Ground state of 4 logarithmic charges on the half-line x > −2 beside 2 fixed charges

4 classical unit charges move on the half-line x > −2, with the pair energy −ln|x − x′|. Each also has the energy U(x) = x − ln|x + 2| − (3/2) ln|x|, from a uniform field, a charge 1 fixed at −2 and a charge 3/2 fixed at 0. Find the lowest energy E₀, and how many charges lie on each side of 0.

Bounds, including the cost of any other n, are rounded outwards (lower ones down, upper ones up). Gaps come from the printed bounds.

With the order fixed, and the number n of charges left of 0, every term is convex, so the energy lies above its tangent plane and a stationary point is that sector's minimum. Following Stieltjes, let y = Π(x − x_i). The force on x_i from the other mobile charges is y″/(2y′), and must equal U′ = 1 − 1/(x + 2) − (3/2)/x. So (x² + 2x)y″ + (−2x² + x + 6)y′ vanishes at all 4 zeros of y, and is a multiple of y. The leading power fixes the factor as −8x + λ, with λ still free.

Moving −8xy to the left leaves a tridiagonal eigenvalue problem for λ:
1 ↦ 8x
x ↦ 6x² + x + 6
x² ↦ 4x³ + 4x² + 16x
x³ ↦ 2x⁴ + 9x³ + 30x²
x⁴ ↦ 16x⁴ + 48x³
The leading minors of λ minus this matrix, by the three-term recursion, are
λ
λ² − λ − 48
λ³ − 5λ² − 140λ + 192
λ⁴ − 14λ³ − 215λ² + 1572λ + 4032
λ⁵ − 30λ⁴ − 87λ³ + 5492λ² − 7680λ − 82944

The last has 5 real roots. Each gives a y with a different n, as isolating its zeros in interval arithmetic shows, so every sector is covered. Σx and E use the unrounded zeros.
λ | Σx | zeros | n | E, at least
−12.52 | 14.26 | 0.808, 2.135, 4.132, 7.185 | 0 | −4.8911
−3.267 | 9.633 | −1.613, 1.399, 3.396, 6.452 | 1 | −8.5416
5.362 | 5.319 | −1.74, −1.122, 2.532, 5.65 | 2 | −9.059936
14.703 | 0.649 | −1.807, −1.364, −0.723, 4.541 | 3 | −6.6209
25.722 | −4.861 | −1.851, −1.512, −1.024, −0.474 | 4 | −0.8679
Each sector attains its E, so −9.059936 ≤ E₀ ≤ −9.059935, with n = 2. Any other n costs at least 0.51 more. For n = 2, y ≈ x⁴ − 5.319x³ − 7.162x² + 24.97x + 27.94.

Cluster bounds, for comparison. Averaging over all subsets of m charges, E is 12/(m(m − 1)) times the mean energy of a subset in the weaker field tU, with t = (m − 1)/3. The same equation gives a subset's minimum. The last column is the gap per pair, relative to the unit coupling.
m | t | best positions | minimum | factor | lower bound | gap
2 | 1/3 | −1.591, 4.389 | −2.147665 | 6 | −12.886 | 64%
3 | 2/3 | −1.608, 2.021, 5.73 | −5.08852 | 2 | −10.178 | 19%